Order of two Bloch levels at M in a hexagonal lattice with plane group p6

A particle in the infinite continuum has H = −∇² + V, with

V = 0.5 C₁ − 0.3 C₂
C₁ = cos(2x − y) + cos(x − 2y) + cos(x + y)
C₂ = cos(3x − 2y) + cos(2x + y) + cos(x − 3y)

The coordinates are the phases bᵢ·r of the cell's reciprocal basis, so ∇² = ∂x² + ∂x∂y + ∂y², with energies in units of ħ²b₁²/2m. Reciprocal vectors G = (h, j) have integer entries, and |G|² = h² + hj + j².

At Bloch vector k = (1/2, 0), sector A is even under (x, y) → (−x, −y). Sector B is odd under (−x, −y). Bound their lowest levels, E_A and E_B, and Δ = E_B − E_A.

Bounds are rounded outwards (lower ones down, upper ones up). Percentages, and bounds on Δ for this V, come from the printed numbers.

Term by term V ≥ −(0.5×3 + 0.3×3) = −2.4, and subdividing the cell proves V ≥ v = −1.3.

Sector A has symmetrized waves of kinetic energy 0.25, 0.75, 1.75, …, of which 18 are needed.

function | kinetic energy t | mean square
f₁ = cos(x/2) | 0.25 | 1/2
f₂ = cos(3x/2 − y) | 1.75 | 1/2
f₃ = cos(x/2 + y) | 1.75 | 1/2
f₄ = cos(3x/2 − 2y) | 3.25 | 1/2
f₅ = cos(x/2 − 2y) | 3.25 | 1/2
f₆ = cos(5x/2 − y) | 4.75 | 1/2
f₇ = cos(3x/2 + y) | 4.75 | 1/2
f₈ = cos(5x/2 − 2y) | 5.25 | 1/2
f₉ = cos(x/2 + 2y) | 5.25 | 1/2
f₁₀ = cos(5x/2) | 6.25 | 1/2
f₁₁ = cos(3x/2 − 3y) | 6.75 | 1/2
f₁₂ = cos(5x/2 − 3y) | 7.75 | 1/2
f₁₃ = cos(x/2 − 3y) | 7.75 | 1/2
f₁₄ = cos(7x/2 − 2y) | 9.25 | 1/2
f₁₅ = cos(5x/2 + y) | 9.75 | 1/2
f₁₆ = cos(7x/2) | 12.25 | 1/2
f₁₇ = cos(5x/2 − 4y) | 12.25 | 1/2
f₁₈ = cos(9x/2 − 3y) | 15.75 | 1/2

C₁f₁ = (1/2) f₂ + (1/2) f₃ + (1/2) f₄ + (1/2) f₅ + (1/2) f₆ + (1/2) f₇
C₂f₁ = (1/2) f₇ + (1/2) f₈ + (1/2) f₁₁ + (1/2) f₁₃ + (1/2) f₁₄ + (1/2) f₁₅
Vf₁ = 0.25 f₂ + 0.25 f₃ + 0.25 f₄ + 0.25 f₅ + 0.25 f₆ + 0.1 f₇ − 0.15 f₈ − 0.15 f₁₁ − 0.15 f₁₃ − 0.15 f₁₄ − 0.15 f₁₅
C₁f₂ = (1/2) f₁ + (1/2) f₃ + (1/2) f₅ + (1/2) f₁₀ + (1/2) f₁₂ + (1/2) f₁₄
C₂f₂ = (1/2) f₂ + f₉ + (1/2) f₁₆ + (1/2) f₁₇ + (1/2) f₁₈
Vf₂ = 0.25 f₁ − 0.15 f₂ + 0.25 f₃ + 0.25 f₅ − 0.3 f₉ + 0.25 f₁₀ + 0.25 f₁₂ + 0.25 f₁₄ − 0.15 f₁₆ − 0.15 f₁₇ − 0.15 f₁₈

So f₁ has energy θ = 0.25, and squared couplings (after normalization) w₂ = 0.25² = 0.0625, w₃ = 0.25² = 0.0625, w₄ = 0.25² = 0.0625, w₅ = 0.25² = 0.0625, w₆ = 0.25² = 0.0625, w₇ = 0.1² = 0.01, w₈ = 0.15² = 0.0225, w₁₁ = 0.15² = 0.0225, w₁₃ = 0.15² = 0.0225, w₁₄ = 0.15² = 0.0225 and w₁₅ = 0.15² = 0.0225. Orthogonal to f₁ and f₂, H ≥ t + v ≥ 0.75 − 1.3 = −0.55. So E = −0.551 is a lower bound if the Schur complement of H − E on f₁ and f₂ is nonnegative. Each other function lowers that by at most the product of its couplings over t + v − E, which leaves 1/2 × [[a, b], [b, c]], with
a = 0.801 − 0.0625/1.001 − 0.125/2.501 − 0.0725/4.001 − 0.0225/4.501 − 0.0225/6.001 − 0.0225/7.001 − 0.0225/8.501 − 0.0225/9.001 ≥ 0.6533
c = 2.151 − 0.0625/1.001 − 0.0625/2.501 − 0.09/4.501 − 0.0625/5.501 − 0.0625/7.001 − 0.0625/8.501 − 0.045/11.501 − 0.0225/15.001 ≥ 2.0105
|b| = |0.25 − 0.0625/1.001 − 0.0625/2.501 + 0.0375/8.501| ≤ 0.167
As a > 0 and ac ≥ b², E_A ≥ −0.551. From above, f₁ + u f₂ has energy (0.25 + 0.5 u + 1.6 u²)/(1 + u²), and u = −0.18 gives E_A ≤ 0.206.

Sector B starts at t = 0.25, 0.75, 1.75, …, of which 17 are needed.

function | t | mean square
g₁ = sin(x/2) | 0.25 | 1/2
g₂ = sin(3x/2 − y) | 1.75 | 1/2
g₃ = sin(x/2 + y) | 1.75 | 1/2
g₄ = sin(3x/2 − 2y) | 3.25 | 1/2
g₅ = sin(x/2 − 2y) | 3.25 | 1/2
g₆ = sin(5x/2 − y) | 4.75 | 1/2
g₇ = sin(3x/2 + y) | 4.75 | 1/2
g₈ = sin(5x/2 − 2y) | 5.25 | 1/2
g₉ = sin(5x/2) | 6.25 | 1/2
g₁₀ = sin(3x/2 − 3y) | 6.75 | 1/2
g₁₁ = sin(5x/2 − 3y) | 7.75 | 1/2
g₁₂ = sin(x/2 − 3y) | 7.75 | 1/2
g₁₃ = sin(7x/2 − 2y) | 9.25 | 1/2
g₁₄ = sin(5x/2 + y) | 9.75 | 1/2
g₁₅ = sin(7x/2) | 12.25 | 1/2
g₁₆ = sin(5x/2 − 4y) | 12.25 | 1/2
g₁₇ = sin(9x/2 − 3y) | 15.75 | 1/2

C₁g₁ = −(1/2) g₂ − (1/2) g₃ + (1/2) g₄ − (1/2) g₅ + (1/2) g₆ + (1/2) g₇
C₂g₁ = −(1/2) g₇ − (1/2) g₈ + (1/2) g₁₀ − (1/2) g₁₂ + (1/2) g₁₃ + (1/2) g₁₄
Vg₁ = −0.25 g₂ − 0.25 g₃ + 0.25 g₄ − 0.25 g₅ + 0.25 g₆ + 0.4 g₇ + 0.15 g₈ − 0.15 g₁₀ + 0.15 g₁₂ − 0.15 g₁₃ − 0.15 g₁₄
C₁g₂ = −(1/2) g₁ + (1/2) g₃ + (1/2) g₅ + (1/2) g₉ + (1/2) g₁₁ + (1/2) g₁₃
C₂g₂ = −(1/2) g₂ + (1/2) g₁₅ + (1/2) g₁₆ + (1/2) g₁₇
Vg₂ = −0.25 g₁ + 0.15 g₂ + 0.25 g₃ + 0.25 g₅ + 0.25 g₉ + 0.25 g₁₁ + 0.25 g₁₃ − 0.15 g₁₅ − 0.15 g₁₆ − 0.15 g₁₇

Here θ = 0.25, and w₂ = 0.25² = 0.0625, w₃ = 0.25² = 0.0625, w₄ = 0.25² = 0.0625, w₅ = 0.25² = 0.0625, w₆ = 0.25² = 0.0625, w₇ = 0.4² = 0.16, w₈ = 0.15² = 0.0225, w₁₀ = 0.15² = 0.0225, w₁₂ = 0.15² = 0.0225, w₁₃ = 0.15² = 0.0225 and w₁₄ = 0.15² = 0.0225. Keeping g₁ and g₂, with E = −0.551 below 0.75 − 1.3:
a = 0.801 − 0.0625/1.001 − 0.125/2.501 − 0.2225/4.001 − 0.0225/4.501 − 0.0225/6.001 − 0.0225/7.001 − 0.0225/8.501 − 0.0225/9.001 ≥ 0.6158
c = 2.451 − 0.0625/1.001 − 0.0625/2.501 − 0.0625/5.501 − 0.0625/7.001 − 0.0625/8.501 − 0.045/11.501 − 0.0225/15.001 ≥ 2.3305
|b| = |−0.25 + 0.0625/1.001 + 0.0625/2.501 + 0.0375/8.501| ≤ 0.1582
As a > 0 and ac ≥ b², E_B ≥ −0.551. From above, g₁ + u g₂ has energy (0.25 − 0.5 u + 1.9 u²)/(1 + u²), and u = 0.15 gives E_B ≤ 0.213.

So far −0.757 ≤ Δ ≤ 0.764, which leaves the order open. Now let P project on a sector's n functions of least kinetic energy, listed above or not. Ritz's upper bound ignores the rest. Schur's lower bound keeps the couplings to them, but lowers V to −1.3 among them. Aronszajn's lowers W = V + 1.3 ≥ 0 to WP(PWP)⁻¹PW, and also bounds the second level, which Temple's inequality needs.

sector | n | Ritz (upper) | Schur | Aronszajn | Temple | (upper − best lower)/splitting | time
A | 1 | 0.25 | −0.56 | −0.56 | no bound | 6515% | 3 ms
A | 4 | 0.179 | 0.079 | 0.088 | −0.706 | 732% | 4 ms
A | 9 | 0.133 | 0.108 | 0.109 | −0.099 | 193% | 4 ms
A | 21 | 0.11291 | 0.11258 | 0.11259 | 0.10604 | 2.6% | 16 ms
A | 48 | 0.1126197 | 0.1126175 | 0.1126176 | 0.1125292 | 0.017% | 9 ms
A | 106 | 0.11261770 | 0.11261769 | 0.11261769 | 0.11261768 | 8.0×10⁻⁵% | 23 ms
B | 1 | 0.25 | −0.56 | −0.56 | no bound | 6515% | 3 ms
B | 4 | 0.19 | 0.05 | 0.06 | −1.49 | 1046% | 4 ms
B | 9 | 0.118 | 0.097 | 0.098 | −0.254 | 161% | 4 ms
B | 21 | 0.10078 | 0.10012 | 0.10013 | 0.07608 | 5.2% | 5 ms
B | 48 | 0.1001866 | 0.1001847 | 0.1001847 | 0.1000400 | 0.015% | 9 ms
B | 106 | 0.10018483 | 0.10018482 | 0.10018482 | 0.10018481 | 8.0×10⁻⁵% | 21 ms

Hence −0.01243288 ≤ Δ ≤ −0.01243286, and B is lower. Among all the levels at this k (uncertified), E_A is band 2 and E_B is band 1.

First-order perturbation theory gives Δ = 0, missing the splitting. Second order gives 0.25 − 0.125/1.5 − 0.125/3 − 0.0725/4.5 − 0.0225/5 − 0.0225/6.5 − 0.0225/7.5 − 0.0225/9 − 0.0225/9.5 ≈ 0.09306 for A, which is provably too low, by about 157% of |Δ|. For B it gives 0.25 − 0.125/1.5 − 0.125/3 − 0.2225/4.5 − 0.0225/5 − 0.0225/6.5 − 0.0225/7.5 − 0.0225/9 − 0.0225/9.5 ≈ 0.05973, which is provably too low, by about 325% of |Δ|.

With λV in place of V, the two unrounded second-order sums predict Δ ≈ −0.03333 λ².

λ | predicted | certified Δ
−1 | −0.0333 | [−0.0525, −0.0524]
0.25 | −0.00208 | [−0.00166, −0.00165]
0.5 | −0.00833 | [−0.00518, −0.00517]
1 | −0.0333 | [−0.0125, −0.0124]
2 | −0.133 | [−0.0180, −0.0179]
4 | −0.533 | [−0.00697, −0.00696]